Is the CCSD density matrix that of any state? Singlet BeS at 2.5 Å, (8e, 8o)

The bond is stretched from 1.75 to 2.5 Å. H is the Coulomb Hamiltonian of 8 electrons in the 8 natural orbitals of a ¹A₁ CASSCF/def2-SVP solution, with 6 inner orbitals (4 a₁, 1 b₁, 1 b₂) kept full. This finite model is defined by its integrals in double precision, and its lower bounds say nothing about the continuum.

Orbitals (C2v labels; main atomic weights; outer means beyond the valence shells):
1 (a₁): S 3sσ
2 (b₁), 3 (b₂): S 3pπ
4 (a₁): σ; Be 2s 51%, S 3p 46%
5 (a₁): σ*; S 3p 52%, Be 2s 45%
6 (b₂), 7 (b₁): Be 2pπ
8 (a₁): outer S d

The determinant Φ with occupations |22220000⟩ lies at −411.8645 hartree. E is H's lowest singlet eigenvalue, in millihartree (mEh) from there, and −E will be called the correlation energy. Which positivity conditions do the CCSD moments break, and does that take the CCSD energy below E?

Energy bounds are rounded outwards (lower ones down, upper ones up), and the Hartree–Fock, MP2, CCSD and CCSD(T) energies towards E. The bounds' gaps, and the percentages that follow, come from the printed numbers.

⟨H⟩ is linear in the one- and two-electron density matrices (the moments), so its minimum under conditions that every state obeys is a lower bound, here certified in interval arithmetic. The minimizing moments are called the optimum. With annihilators a, occupations n = a†a and their total N, ⟨B†B⟩ ≥ 0 for any linear combination B of monomials aa (D), a†a† (Q) or a†a (G). For aaa (T1) or a†aa (T2), the three-electron terms cancel in ⟨B†B + BB†⟩ ≥ 0. The moments are spin-invariant, and obey the sum rules ⟨X(N − 8)⟩ = ⟨XS_z⟩ = 0 for X = 1 or a†a.

Full CI (492 ¹A₁ functions) gives a state Ψ with the leading weights |22220000⟩ 0.844, |22202000⟩ 0.034, |22111100⟩ 0.032, |21211010⟩ 0.028, |21120110⟩ 0.012, |22020200⟩ 0.0065. Ψ proves E ≤ −105.91 and is numerically exact, so a lower bound's gap to that is its own slack. MP2, CCSD (iterated from the CISD amplitudes) and CCSD(T) are floating-point values for the same H, on the restricted Hartree–Fock solution that Φ relaxes to. Its HOMO–LUMO gap is 0.34 hartree. In mEh from Φ, it lies at −13.95, MP2 at −70.87, CCSD at −99.96 and CCSD(T) at −104.45.

The CCSD moments are symmetrized matrix elements between its left (Λ) and right states. They obey the sum rules and give its energy, but since the two states differ, squares need not be positive. Like the optima, they are uncertified. In this selection, n with no arrow counts both spins, and S is an orbital's spin.
rounded mean of | Ψ | CCSD | DQG+T1+T2 | DQG
n₁ | 1.993 | 1.994 | 1.992 | 1.982
n₂ | 1.920 | 1.945 | 1.912 | 1.887
n₃ | 1.920 | 1.942 | 1.913 | 1.900
n₄ | 1.832 | 1.852 | 1.826 | 1.815
n₅ | 0.163 | 0.145 | 0.172 | 0.207
n₆ | 0.083 | 0.060 | 0.090 | 0.093
n₇ | 0.080 | 0.054 | 0.085 | 0.098
n₈ | 0.010 | 0.009 | 0.011 | 0.018
a†₅↑a†₅↓a₄↓a₄↑ | −0.185 | −0.170 | −0.186 | −0.190
a†₆↑a†₆↓a₃↓a₃↑ | −0.082 | −0.064 | −0.084 | −0.100
a†₇↑a†₇↓a₂↓a₂↑ | −0.081 | −0.064 | −0.082 | −0.096
S₄·S₅ | −0.029 | −0.031 | −0.027 | −0.032
S₃·S₆ | −0.028 | −0.021 | −0.030 | −0.030

An eigenvalue is the least value of a condition's mean square over B with coefficients of norm 1. For the CCSD moments:
condition | eigenvalue | its operator B
D | −0.00081 | 0.63 a₆↓a₅↑ + 0.63 a₆↑a₅↓ − 0.29 a₆↓a₄↑ − 0.29 a₆↑a₄↓ + 0.15 a₅↓a₃↑ + …
Q | −0.00079 | 0.99 a†₃↑a†₃↓ + …
G | −0.0036 | 0.45 a†₃↑a₆↑ + 0.45 a†₃↓a₆↓ − 0.42 a†₂↑a₇↑ − 0.42 a†₂↓a₇↓ + 0.31 a†₄↑a₅↑ + …
T1 | −0.00071 | 0.87 a₅↓a₅↑a₃↑ + 0.30 a₆↑a₅↓a₄↑ − 0.21 a₆↑a₅↑a₄↓ + 0.14 a₆↑a₅↑a₁↓ − 0.14 a₆↑a₅↓a₁↑ + …
T2 | −0.0054 | 0.28 n₆↓a₄↑ + 0.27 n₅↑a₄↑ + 0.26 n₆↑a₄↑ + 0.25 n₇↓a₄↑ + 0.25 n₇↑a₄↑ + …

CCSD violates D, for example on orbitals 2, 3 [S 3pπ] and 6, 7 [Be 2pπ]. Take B₁ = a₃↑a₂↑ and B₂ = a₇↑a₆↑.
rounded mean of | Ψ | CCSD
B₁†B₁ = n₂↑n₃↑ | 0.9252 | 0.9441
B₂†B₂ = n₆↑n₇↑ | 0.0053 | 0.0009
B₁†B₂ = a†₂↑a†₃↑a₇↑a₆↑ | −0.0484 | −0.0374
In the last column the cross term's size exceeds the Cauchy–Schwarz limit √(0.9441×0.0009) = 0.0291. For B = B₁ + 18B₂, ⟨B†B⟩ = 0.9441 + 324×0.0009 − 36×0.0374 = −0.1107, against 0.9000 in Ψ.

CCSD violates Q, for example on orbitals 2, 3 [S 3pπ] and 6, 7 [Be 2pπ]. Take B₁ = a†₆↑a†₇↑ and B₂ = a†₂↑a†₃↑.
rounded mean of | Ψ | CCSD
B₁†B₁ = (1−n₆↑)(1−n₇↑) = 1 − n₆↑ − n₇↑ + n₆↑n₇↑ | 0.9237 | 0.9442
B₂†B₂ = (1−n₂↑)(1−n₃↑) = 1 − n₂↑ − n₃↑ + n₂↑n₃↑ | 0.0054 | 0.0009
B₁†B₂ = a₇↑a₆↑a†₂↑a†₃↑ = a†₂↑a†₃↑a₇↑a₆↑ | −0.0484 | −0.0374
In the last column the cross term's size exceeds the Cauchy–Schwarz limit √(0.9442×0.0009) = 0.0292. For B = B₁ + 18B₂, ⟨B†B⟩ = 0.9442 + 324×0.0009 − 36×0.0374 = −0.1106, against 0.9309 in Ψ.

CCSD violates G, for example on orbitals 2, 3 [S 3pπ] and 6, 7 [Be 2pπ]. Take B₁ = a†₇↑a₃↓ and B₂ = a†₂↑a₆↓.
rounded mean of | Ψ | CCSD
B₁†B₁ = n₃↓(1−n₇↑) = n₃↓ − n₃↓n₇↑ | 0.9271 | 0.9457
B₂†B₂ = (1−n₂↑)n₆↓ = n₆↓ − n₂↑n₆↓ | 0.0072 | 0.0018
B₁†B₂ = a†₃↓a₇↑a†₂↑a₆↓ = a†₂↑a†₃↓a₇↑a₆↓ | −0.0626 | −0.0476
In the last column the cross term's size exceeds the Cauchy–Schwarz limit √(0.9457×0.0018) = 0.0413. For B = B₁ + 16B₂, ⟨B†B⟩ = 0.9457 + 256×0.0018 − 32×0.0476 = −0.1167, against 0.7671 in Ψ.

CCSD violates T1, for example on orbitals 2, 3 [S 3pπ], 4 [σ], 5 [σ*] and 6, 7 [Be 2pπ]. Take B₁ = a₄↑a₃↑a₂↑, B₂ = a₇↑a₆↑a₄↑ and B₃ = a₇↑a₅↑a₃↑ (braces are anticommutators).
rounded mean of | Ψ | CCSD
{B₁†, B₁} = n₂↑n₃↑n₄↑ + (1−n₂↑)(1−n₃↑)(1−n₄↑) = 1 − n₂↑ − n₃↑ − n₄↑ + n₂↑n₃↑ + n₂↑n₄↑ + n₃↑n₄↑ | 0.85568 | 0.87529
{B₂†, B₂} = n₄↑n₆↑n₇↑ + (1−n₄↑)(1−n₆↑)(1−n₇↑) | 0.06016 | 0.05452
{B₃†, B₃} = n₃↑n₅↑n₇↑ + (1−n₃↑)(1−n₅↑)(1−n₇↑) | 0.02802 | 0.02050
{B₁†, B₂} = [n₄↑ + (1−n₄↑)]a†₂↑a†₃↑a₇↑a₆↑ = a†₂↑a†₃↑a₇↑a₆↑ | −0.04843 | −0.03741
{B₁†, B₃} = −[n₃↑ + (1−n₃↑)]a†₂↑a†₄↑a₇↑a₅↑ = −a†₂↑a†₄↑a₇↑a₅↑ | −0.04814 | −0.04984
{B₂†, B₃} = [n₇↑ + (1−n₇↑)]a†₄↑a†₆↑a₅↑a₃↑ = a†₄↑a†₆↑a₅↑a₃↑ | 0.03717 | 0.03294
For B = B₁ − 14B₂ + 24B₃, the last column gives ⟨B†B + BB†⟩ = 0.87529 + 196×0.05452 + 576×0.02050 + 28×0.03741 − 48×0.04984 − 672×0.03294 = −0.11131, against 2.85364 in Ψ.

The lower bounds L are:
conditions | L | gap over −E | seconds
DQ | −717.79 | 578% | 0.05
DQG | −127.58 | 20% | 0.1
DQG+T1 | −118.12 | 12% | 0.2
DQG+T1+T2 | −107.93 | 1.9% | 1.5
Each comes with an identity ⟨H⟩ − L = a sum of squares, which holds for any moments that obey the sum rules. Split by condition, the certificates found give, in mEh:
certificate | moments | D | Q | G | T1 | T2 | rounding | ⟨H⟩ − L
DQ | Ψ | 235.37 | 376.50 | – | – | – | 0.01 | 611.88
DQ | CCSD | 240.34 | 377.50 | – | – | – | −0.01 | 617.83
DQG | Ψ | 4.42 | 3.16 | 14.08 | – | – | 0.01 | 21.67
DQG | CCSD | 4.59 | 3.39 | 19.65 | – | – | −0.01 | 27.62
DQG+T1 | Ψ | 1.00 | 0.67 | 4.83 | 5.70 | – | 0.01 | 12.21
DQG+T1 | CCSD | 1.17 | 0.95 | 11.19 | 4.84 | – | 0.01 | 18.16
DQG+T1+T2 | Ψ | 0.09 | 0.11 | 0.14 | 0.02 | 1.65 | 0.01 | 2.02
DQG+T1+T2 | CCSD | 0.20 | 0.28 | 0.41 | 0.02 | 7.06 | 0.00 | 7.97

CCSD is at least 5.95 mEh above E (about 5.6% of −E), although no state has its moments. CCSD(T) is at least 1.46 mEh above E (about 1.4% of −E). MP2 is at least 35.04 mEh above E (about 33% of −E).